Quantum energy of scalar vibrations on the hexagonal diamond lattice with two types of bond at T = 1/4

The infinite hexagonal diamond lattice has sites A, B, C and D in each cell (r₁,r₂,r₃). With a bare letter meaning cell 0, the bonds of type 1 are the translates of A–B, A–B(−1,0,0), A–B(0,−1,0), A–D(0,0,−1), C–D, C–D(1,0,0) and C–D(0,1,0); those of type 2 are the translates of B–C. Each site has one displacement u, with mass 1 on A, D and 2 on B, C. Bonds have energy ½κ(u − u′)², with κ = 1 on type 1 and 2 on type 2. With ħ and Boltzmann's constant 1, bound W, the excess of the quantum over the classical mean energy per mode.

Bounds are rounded outwards (lower ones down, upper ones up), and the gaps between them come from the printed numbers.

W is the mean of g = T(y coth y − 1), y = 2√x, over the eigenvalues x = ω² of D, the matrix of force constants with each row divided by the mass of its site. As a sum of 2Tx/(x + ν²) over Matsubara frequencies ν, g(x) has derivatives of alternating sign. The absolute entries of D map the site weights (2, 1, 1, 2) to (13, 13/2, 13/2, 13), at most 13/2 times as much, so x ≤ 13/2.

Each of the two sites A and D has three springs of 1 to mass 2 and one spring of 1 to mass 1, so Dᵢᵢ = 4 and (D²)ᵢᵢ = 4² + 3×1/2 + 1 = 37/2.
Each of the two sites B and C has one spring of 2 to mass 2 and three springs of 1 to mass 1, so Dᵢᵢ = 5/2 and (D²)ᵢᵢ = (5/2)² + 1 + 3×1/2 = 35/4.

For k = 0, 1, …, the moments mₖ = ⟨xᵏ⟩ begin 1, 13/4, 109/8, 1027/16, 10297/32, 107263/64, 1146901/128, 12500683/256. The means of (13/2 − x)xᵏ begin 13/4, 15/2, 195/8, 1527/16, 13299/32, 123759/64.

A Gauss, Radau or Lobatto rule replaces the spectrum by a few weighted nodes with the same moments up to order K, fixing none, one or both ends of x's range as nodes. The others are the roots of a polynomial that is orthogonal under the weight which vanishes at those ends. The rule integrates a Hermite interpolant of g, whose remainder has one sign, so rules with a node at 0 give lower bounds and the others upper bounds.
K = 1: Lobatto gives (1/2) g(0) + (1/2) g(13/2), so W ≥ 0.512.
   Gauss gives g(13/4), so W ≤ 0.653.
K = 2: Radau gives (49/218) g(0) + (169/218) g(109/26), so W ≥ 0.600.
   Radau gives (169/218) g(30/13) + (49/218) g(13/2) ≈ 0.3977 + 0.2304, so W ≤ 0.629.
K = 3: Lobatto gives (49/338) g(0) + (120/169) g(13/4) + (49/338) g(13/2) ≈ 0 + 0.46347 + 0.14857, so W ≥ 0.6120.
   Gauss, from the roots of 2x² − 13x + 15, gives (1/2) g(3/2) + (1/2) g(5) ≈ 0.1858 + 0.4342, so W ≤ 0.6200.
K = 4: Radau, from the roots of 490x² − 3653x + 5637, gives (147/1879) g(0) + 0.52101 g(2.1814) + 0.400755 g(5.27369) ≈ 0 + 0.25660 + 0.36006, so W ≥ 0.6166.
   Radau, from the roots of 490x² − 2717x + 2595, gives 0.40076 g(1.2263) + 0.5210 g(4.319) + (147/1879) g(13/2) ≈ 0.1271 + 0.4114 + 0.0802, so W ≤ 0.6187.
K = 5: Lobatto, from the roots of 10x² − 65x + 84, gives (3/56) g(0) + 0.44643 g((65 − √865)/20) + 0.44643 g((65 + √865)/20) + (3/56) g(13/2) ≈ 0 + 0.18903 + 0.37353 + 0.05490, so W ≥ 0.61746.
   Gauss, from the roots of 392x³ − 3822x² + 10357x − 6747, gives 0.29075 g((91 − √4129)/28) + 0.418503 g(13/4) + 0.29075 g((91 + √4129)/28) ≈ 0.07520 + 0.27317 + 0.26969, so W ≤ 0.61806.
K = 6: Radau, from the roots of 80964x³ − 874564x² + 2774057x − 2373276, gives 0.0322965 g(0) + 0.352012 g(1.37735) + 0.3786812 g(3.751265) + 0.237010 g(5.67327) ≈ 0 + 0.12237 + 0.27236 + 0.22305, so W ≥ 0.61778.
   Radau, from the roots of 40482x³ − 352117x² + 833456x − 471252, gives 0.23701 g(0.82673) + 0.37868 g(2.7487) + 0.3520 g(5.123) + 0.03230 g(13/2) ≈ 0.05433 + 0.22007 + 0.31045 + 0.03310, so W ≤ 0.61795.

Gaps are relative to the last row's midpoint, W ≈ 0.618, and K = 9 is skipped.
K | W ≥ | W ≤ | gap/W
6 | 0.61778 | 0.61795 | 0.028%
7 | 0.617851 | 0.617901 | 0.0081%
8 | 0.617872 | 0.617888 | 0.0026%
10 | 0.6178799 | 0.6178814 | 0.00024%
11 | 0.61788045 | 0.61788089 | 7.1×10⁻⁵%
These rules and 16 exact moments took 0.1 s. The Wigner–Kirkwood series begins 13/12 − 109/90 + 2054/945 − 2942/675 ≈ −2.313, with growing terms. At K = 8, knowing only x ≤ 13 gives W ≤ 0.617895, and having no ceiling W ≤ 0.617901, which multiply the gap by 1.4 and 1.8.

Taking diagonal elements on D alone, with moments 1, 4, 37/2, 367/4, 3793/8, 40267/16, …, bounds its kinetic energy per coordinate: 0.48851892 ≤ ⟨p²/2m⟩ ≤ 0.48851908, where classically it is 1/8.